Ground-space overlaps and the gap of an AKLT chain with biaxial anisotropy

On an infinite chain with the Cartesian spin-1 states |x⟩, |y⟩, |z⟩, Ω has amplitudes ⋯A(s₁)A(s₂)⋯, where
A(x) = [[0,2], [2,0]]
A(y) = [[0,3], [−3,0]]
A(z) = [[4,0], [0,−4]]
In H = Σhᵢ, each h projects 2 adjacent sites on the kernel of their density matrix in Ω. Bound the bulk gap Δ.

All bounds are rounded outwards (lower ones down, upper ones up). Percentages come from the printed bounds.

The entries of A(s₁)A(s₂) give the 2-site states that occur in Ω:
(1,1): 4|xx⟩ − 6|xy⟩ + 6|yx⟩ − 9|yy⟩ + 16|zz⟩
(1,2): −8|xz⟩ − 12|yz⟩ + 8|zx⟩ + 12|zy⟩
(2,1): 8|xz⟩ − 12|yz⟩ − 8|zx⟩ + 12|zy⟩
(2,2): 4|xx⟩ + 6|xy⟩ − 6|yx⟩ − 9|yy⟩ + 16|zz⟩
They span 4 of 9 dimensions. Products of length 2 span all 2×2 matrices and 3 sites have exactly 4 zero-energy states. So on any longer stretch those differ only by their end indices, and Ω is the infinite chain's only one.

Lower bounds. Let εₘ be the least nonzero level of m consecutive terms with open ends. Terms more than 1 apart commute, so their products are ≥ 0, and ‖h‖ ≤ 1. Squaring the block and adding its translates, as Knabe did, then gives Δ ≥ (mεₘ − 1)/(m − 1), which no length below makes positive. Gosset and Mozgunov's weights j(m + 1 − j) on the terms give (28/27)(ε₆ − 3/28) at m = 6. A semidefinite program also finds a γ for which H² − γH splits into positive m-term pieces and positive distant products, so Δ ≥ γ.
m | largest matrix | εₘ ≥ | Gosset–Mozgunov | unknowns in the program | γ | seconds
2 | 7 | 1/2 | none | 6 | none | 0.01
3 | 21 | 0.3172 | 0.0238 | 78 | 0.0380 | 0.05
4 | 61 | 0.2259 | 0.0308 | 780 | 0.0474 | 0.7
5 | 183 | 0.1740 | 0.0340 | 7260 | 0.04901 | 72
6 | 547 | 0.1418 | 0.0359 | – | not run | 1

The transfer map E(X) = ΣA(s)XA(s)ᵀ is [[16,13], [13,16]] on X₁₁,X₂₂ and [[−16,−5], [−5,−16]] on X₁₂,X₂₁. From (x + 21)(x + 11)(x − 3)(x − 29) = 0 its top eigenvalue is λ = 29, with left eigenvector L = diag(1, 1) and right R = diag(1, 1). The next in modulus is −21, so the correlation length is 3.10.

Inner products of n-site ground states are entries of Eⁿ, here block by block:
E²: [[425,416], [416,425]]; [[281,160], [160,281]]
E³: [[12208,12181], [12181,12208]]; [[−5296,−3965], [−3965,−5296]]
They fix δ = ‖G_XY G_YZ − G_XYZ‖, where G projects on the zero-energy states of adjacent stretches X, Y, Z. Following Fannes, Nachtergaele and Werner, cover the chain by blocks XY of m terms, s = |X| = |Z| sites apart. Each is at least εₘ(1 − G), and those projectors add up to an operator with gap at least 1 − 2δ. Averaging over the s placements gives Δ ≥ (s/m)εₘ(1 − 2δ):
2+1+2 sites: δ ≤ 0.618, no bound
2+2+2 sites: δ ≤ 0.413, Δ ≥ (2/3)·0.3172·0.174 ≥ 0.0367
3+2+3 sites: δ ≤ 0.468, Δ ≥ (3/4)·0.2259·0.064 ≥ 0.0108
3+3+3 sites: δ ≤ 0.332, Δ ≥ (3/5)·0.1740·0.336 ≥ 0.0350
4+3+4 sites: δ ≤ 0.355, Δ ≥ (4/6)·0.1418·0.29 ≥ 0.0274
Nachtergaele's martingale method instead sorts an excitation by the leftmost site Z at which it leaves the ground space. If YZ has n sites and m terms, X is infinite and δ√n < 1, then Δ ≥ εₘ(1 − δ√n)²/m:
∞+2+1 sites: δ ≤ 0.393, δ√3 ≤ 0.681, Δ ≥ 1/2·0.319²/2 ≥ 0.0254
∞+3+1 sites: δ ≤ 0.273, δ√4 ≤ 0.546, Δ ≥ 0.3172·0.454²/3 ≥ 0.0217
∞+4+1 sites: δ ≤ 0.194, δ√5 ≤ 0.434, Δ ≥ 0.2259·0.566²/4 ≥ 0.0180
∞+5+1 sites: δ ≤ 0.139, δ√6 ≤ 0.341, Δ ≥ 0.1740·0.659²/5 ≥ 0.0151
∞+6+1 sites: δ ≤ 0.1, δ√7 ≤ 0.265, Δ ≥ 0.1418·0.735²/6 ≥ 0.0127

One site has density matrix [[4,0,0], [0,9,0], [0,0,16]]/29. A single mode Σₓe^(ikx)(Oₓ − ⟨O⟩)Ω is orthogonal to Ω, so Δ is at most its energy f/S, where f and S are the Fourier sums over all x of ⟨O₀†HOₓ⟩ and of the connected Cₓ = ⟨O₀†Oₓ⟩. Cₓ and S come from unrounded values. Leaving out each O that repeats a bound:
O | ⟨O⟩ | C₀, C₁, C₂ | f | k | S | Δ ≤
|x⟩⟨x| | 4/29 | 100/841, 0, 0 | 0.1552 − 0.08258 cos k | 0 | 100/841 | 0.611
|x⟩⟨y| | 0 | 9/29, −36/841, −0.00443 | 103689/296873 − (46503/296873) cos k | 0 | 81/377 | 26/29
|x⟩⟨z| | 0 | 16/29, −64/841, 0.0289 | 0.621 − 0.0121 cos k | π | 208/261 | 0.795
|y⟩⟨y| | 9/29 | 180/841, 0, 0 | 0.362 − 0.0656 cos k | 0 | 180/841 | 1.39
|y⟩⟨z| | 0 | 16/29, −144/841, 0.124 | 0.644 − 0.0356 cos k | π | 52/29 | 0.380
|z⟩⟨x| | 0 | 4/29, −64/841, 0.0289 | 0.1037 − 0.06560 cos k | π | 100/261 | 0.442
|z⟩⟨y| | 0 | 9/29, −144/841, 0.124 | 0.233 − 0.0406 cos k | π | 45/29 | 0.177
|z⟩⟨z| | 16/29 | 208/841, 0, 0 | 0.415 − 0.0800 cos k | 0 | 208/841 | 1.36
Optimizing a plane wave of one tensor that replaces the A's on 1, 2, 3, 4, 5 sites (8, 24, 72, 216, 648 parameters, 3 s) gives Δ ≤ 0.04964, 0.04948, 0.04946, 0.04946, 0.04946 at k = π.

So 0.04901 ≤ Δ ≤ 0.04946, a width of 0.91% of the upper bound. Overlapping blocks reach 74% of the upper bound, and the martingale method 51%.